Two bosons in a one-dimensional trap with a point barrier

Two identical bosons A of mass 1 move on a continuous line, each in a harmonic trap with ħ = ω = 1, at whose centre sits a fixed point barrier B. Pairs repel by gδ(x − x′), with g(AA) = 2 and g(AB) = 3. E is the lowest level of even parity.

Bounds are rounded outwards (lower ones down, upper ones up). Gaps come from the printed numbers.

In mass-scaled coordinates this is a plane oscillator, where a pair of reduced mass μ makes a δ line of strength γ = g√μ: 2√(1/2) = 1.4142 for AA and 3√1 = 3.0000 for AB. Each ordering fills a wedge of angle φ, with cos²φ = (1/2) × 1/1² = 1/2 (45.00°) for AAB and φ = 90° for ABA. Free levels are 1, 3, 3, 5, 5, 5, 7, 7, …, and hard cores on all three pairs give 1 + 180°/90.00° in ABA, so 1 ≤ E ≤ 3.

In the free state with (0, 0) quanta along and across AA, √π V = 1.4142 + 2 × 3.0000 ≈ 7.414, so first order estimates 1 + 7.414/√π = 5.183, beyond even the hard-core value.

Weinstein weakens each line by letting it act on only n Hermite modes. With G their free resolvent, each negative eigenvalue of 1/γ + G(ε) is a level lifted above ε. Take ε = 2.26 and the mode exp(−x²/2), which leaves 1.76 for the motion across. On one line G = Γ(−0.63)/2Γ(−0.13) = 0.22666. Between lines √π G = Σⱼ C(2j, j) 4⁻ʲ cos²ʲφ/(2j + 1 − ε):
AA and AB: −1/1.26 + (1/4)/0.74 + (3/32)/2.74 + (5/128)/4.74 + (35/2048)/6.74 + …, so the whole series gives G = −0.23098
AB and the other AB: −1/1.26, so G = −0.44777.
On AA and the normalized sum of the AB modes (whose coupling to AA gains √2), 1/γ + G = [[0.70711 + 0.22666, −0.32666], [−0.32666, 0.33333 + 0.22666 − 0.44777]], with eigenvalues −0.0018 and 1.05. Of one free level under 2.26, none can stay, so E ≥ 2.26. At 2.31, [[0.981, −0.282], [−0.282, 0.176]] lifts zero of one, too few.

Rayleigh–Ritz with polynomials in each wedge's polar coordinates gives upper bounds. Gaps are relative to the shift from 1, about 1.60.
n | trial functions | lower | upper | gap | time
1 | 6 | 2.26 | 2.72 | 29% | 50 ms
2 | 15 | 2.565 | 2.598 | 2.1% | 60 ms
4 | 45 | 2.5908 | 2.5961 | 0.33% | 60 ms
8 | 91 | 2.5947 | 2.5961 | 0.088% | 0.10 s
16 | 191 | 2.59567 | 2.59604 | 0.023% | 0.16 s
32 | 305 | 2.59592 | 2.59604 | 0.0075% | 0.48 s
So 2.59592 ≤ E ≤ 2.59604. Eight modes give 2.376 without AA (whose trial ⟨V⟩ is 0.068) and 1.487 without AB (whose trial ⟨V⟩ is 0.366).

The same methods enclose the other low levels of this symmetry.
level | free | bounds (lower at n = 8) | all cores hard
second | 3 | [3.58569, 3.58591] | 1 + 180°/45.00° ≈ 5.000 in AAB
third | 3 | [4.4924, 4.4965] | 3 + 180°/90.00° ≈ 5.000 in ABA
fourth | 5 | [5.50507, 5.50563] | 3 + 180°/45.00° ≈ 7.000 in AAB
fifth | 5 | [6.35681, 6.35733] | 5 + 180°/90.00° ≈ 7.000 in ABA
sixth | 5 | [6.4098, 6.4180] | 1 + 540°/90.00° ≈ 7.000 in ABA

Scaling all couplings:
g(AA), g(AB) | lower at n = 16 | upper
0.2, 0.3 | 1.370074 | 1.370095
1, 1.5 | 2.21076 | 2.21110
4, 6 | 2.80859 | 2.80886
20, 30 | 2.96250 | 2.96266